Boundary terms in a cluster bound for the attractive Hubbard model on the ruby lattice at n = 5/4

Spin-½ electrons move on an infinite two-dimensional lattice with sites A, B, C, D, E and F in each cell. Each cell's bonds, with the far end's cell offset in brackets, are of two types:
  α: A–B, A–F, B–C, C–D, D–E, E–F
  β: A–C(1,0), F–D(1,0), A–E(0,1), B–D(0,1), E–C(1,−1), F–B(1,−1)
Each site has four bonds.

  H = −Σ_bonds t T_ij + Σ_sites U d_i,

with T_ij = Σ_σ (c†_iσ c_jσ + h.c.), n_i = n_i↑ + n_i↓ and d_i = n_i↑ n_i↓. Here t = 1 and U = −8. There are n = 5/4 electrons per site, or 15/2 per cell, and e is the ground-state energy per site.

Take the cluster A01 F01 E02 B10 C11 D11, with sites numbered 1 to 6 in that order. Sites are named by position, so B10 is site B of cell (1,0). Which equalities between the means of equivalent operators raise its lower bound on e most, starting from equal weights?

Bounds are rounded outwards (lower ones down, upper ones up). Gaps and percentages come from the printed numbers.

Averaging a ground state over the lattice's symmetries keeps its energy and gives equivalent terms equal means. All sites are equivalent. So if a cluster operator h has the same total coefficient, for each type of term, as one cell of H − μ Σ n_i, then 6e − 7.5μ = ⟨h⟩, which is at least the lowest level λ of h over all sectors of particle number and Sᶻ. Each bound has its own best μ, and a cluster's means refer to a mixture of the lowest states of h with the right density. The cluster has the bonds α 12 56, β 13 15 24 26 35 46. Equal weights give
  h = −3(T_12 + T_56) − (T_13 + T_15 + T_24 + T_26 + T_35 + T_46) − 8(d_1 + d_2 + d_3 + d_4 + d_5 + d_6) − μ[(n_1 + n_2 + n_3 + n_4 + n_5 + n_6)],
and e ≥ −6.1702 at μ ≈ −3.96. The largest sector has 400 states. Some of the means that should agree are (uncertified)
  d_1 0.395, d_3 0.834;
  T_13 0.298, T_15 0.081;
  n_1 1.022, n_3 1.706.

Upper bounds come from trial states. Uncorrelated sites, filled at random so as to minimize just the on-site terms, have energy −5. A BCS state (on-site pair amplitudes up to 0.43) gives e ≤ −5.4326. Separate strips holding 11/12 of the bonds, in matrix-product states of bond dimension 120, give e ≤ −5.4372. A gap is the distance from a lower bound to −5.4372, relative to the energy −5 + 5.4372 = 0.4372 gained over the uncorrelated sites.

If operators O₁ and O₂ are equivalent in the lattice, a multiple of O₁ − O₂ may be added to h, and the best one forces ⟨O₁⟩ = ⟨O₂⟩. Below, operators are averaged over the permutations generated by (1 2)(3 4)(5 6) and (1 5)(2 6). We write P_ij = c†_i↑ c†_i↓ c_j↓ c_j↑ + h.c., X_ij = Σ_σ (c†_iσ c_jσ + h.c.) n_i,−σ, Y_ij = Σ_σ (c†_iσ c_jσ + h.c.)(n_i,−σ − n_j,−σ)² and R_kij = c†_k↑ c†_k↓ (c_i↓ c_j↑ + c_j↓ c_i↑) + h.c. For the five types of operator whose means disagree most, among simple ones on up to three orbitals, imposing just the most violated relation gives
  n_3 − n_1, with mean 0.684: e ≥ −6.0204;
  n_1 n_3 − n_1 n_5, with mean 0.668: e ≥ −6.0818;
  d_3 − d_1, with mean 0.439: e ≥ −5.9804;
  n_1 d_3 − n_1 d_5, with mean 0.431: e ≥ −6.0487;
  T_13 − T_15, with mean 0.217: e ≥ −6.1361.
Each step below makes such trials and keeps the best, reoptimizing all coefficients. An arrow is a translation, and ~ another symmetry.
step | O₁ | O₂ | their sites | ⟨O₁⟩, ⟨O₂⟩ before | both after | lower bound | its rise as a share of the starting gap
1 | d_3 | d_1 | E02 ~ A01 | 0.834, 0.395 | 0.550 | −5.9804 | 26%
2 | n_1 n_5 | n_1 n_3 | A01 C11 ~ A01 E02 | 1.613, 1.357 | 1.483 | −5.9514 | 4.0%
3 | n_1 | n_3 | A01 ~ E02 | 1.284, 1.182 | 1.250 | −5.8934 | 7.9%
4 | T_13 | T_15 | A01 E02 ~ A01 C11 | 0.582, 0.296 | 0.431 | −5.8472 | 6.3%
5 | Y_15 | Y_13 | A01 C11 ~ A01 E02 | 0.334, 0.312 | 0.322 | −5.8452 | 0.3%
6 | X_15 | X_13 | A01 C11 ~ A01 E02 | 0.243, 0.219 | 0.228 | −5.8408 | 0.6%
7 | P_13 | P_15 | A01 E02 ~ A01 C11 | 0.270, 0.235 | 0.250 | −5.8399 | 0.1%
8 | R_135 | R_315 | A01 E02 C11 ~ E02 A01 C11 | 0.072, 0.048 | 0.063 | −5.8393 | 0.1%
9 | n_1 T_35 | n_3 T_15 | A01 E02 C11 ~ E02 A01 C11 | 0.454, 0.419 | 0.446 | −5.8387 | 0.1%
10 | X_15 | X_31 | A01 C11 ~ E02 A01 | 0.230, 0.216 | 0.229 | −5.8380 | 0.1%

At step 3 the largest mismatch, 0.265 between n_1 T_35 and n_3 T_15, would have gained 0.0127, against 0.0580 for the one kept. Steps 2, 5, 6, 7, 8, 9 and 10 bring in operators that h did not contain. Rounded to three decimals, the final certificate, at μ = −3.577, adds to h
  16.088(d_3 − d_1) + 0.201(n_1 n_5 − n_1 n_3) + 6.962(n_1 − n_3) + 4.867(T_13 − T_15) + 2.246(Y_15 − Y_13) + 1.943(X_15 − X_13) + 0.416(P_13 − P_15) + 0.515(R_135 − R_315) + 0.224(n_1 T_35 − n_3 T_15) + 0.528(X_15 − X_31).
With 0, 1, 2, … electrons the lowest levels are about 0.00, −1.19, −5.80, −5.87, −8.11, −8.09, −8.199, −8.200, −8.201, −8.03, −8.08, −5.04, −5.08. The proved minimum gives e ≥ [−8.2007 − 3.577 × 7.5]/6 ≥ −5.8381. A separate certificate, not shown, has less rounded coefficients, and its own minimum over all particle numbers gives −5.8380.

Optimizing the weights of H's terms imposes 3 relations and gives −5.8476. Whole families, with S_i the spin at i and S_ij = ½ c†_i σ c_j + h.c. (σ being the Pauli matrices), add to that:
family | more relations | lower bound | share of that gap closed
+ Y_ij | 1 | −5.8457 | 0.5%
+ S_i·S_j | 1 | −5.8461 | 0.4%
+ P_ij | 1 | −5.8463 | 0.3%
+ X_ij | 2 | −5.8467 | 0.2%
+ n_k T_ij | 1 | −5.8467 | 0.2%
+ d_k T_ij | 1 | −5.8469 | 0.2%
+ n_i n_j | 1 | −5.8472 | 0.1%
+ n_i d_j | 2 | −5.8472 | 0.1%
+ d_i d_j | 1 | −5.8473 | 0.1%
+ S_k·S_ij | 1 | −5.8473 | 0.1%
+ the families on up to two orbitals together | 9 | −5.8393 | 2.0%
+ the families on up to three orbitals together | 15 | −5.8352 | 3.0%
The first eight families' largest mismatches at the optimized weights are Y_15 0.332 against Y_13 0.310; S_1·S_3 −0.014 against S_1·S_5 −0.018; P_13 0.263 against P_15 0.222; X_15 0.238 against X_13 0.225; n_1 T_35 0.459 against n_3 T_15 0.415; d_1 T_35 0.189 against d_3 T_15 0.167; n_1 n_5 1.468 against n_1 n_3 1.436; n_1 d_5 0.631 against n_1 d_3 0.613.
The families n_k S_i·S_j, d_k S_i·S_j and R_kij, with three relations in all, gain next to nothing alone and have no row. The last row took 0.7 s from a warm start, and the ten chosen relations reach 99.2% of its gain over their starting point.

The gap 0.3980 of the best bound splits among the terms of H by the difference of their uncertified means:
term | coefficient per site | mean in the bound | in the best trial state | part of the gap
d_i | −8 | 0.54504 | 0.57922 | −0.273
T_ij on α bonds | −1 | 1.05776 | 0.38737 | 0.670
T_ij on β bonds | −1 | 0.41707 | 0.41610 | 0.001

Result: −5.8352 ≤ e ≤ −5.4372, a gap of 91%. The lower bound comes from adding the families on up to three orbitals together, by a separate certificate that is not shown. The best mean-field energy found, −5.4326, is too high by 0.0046 to 0.4026.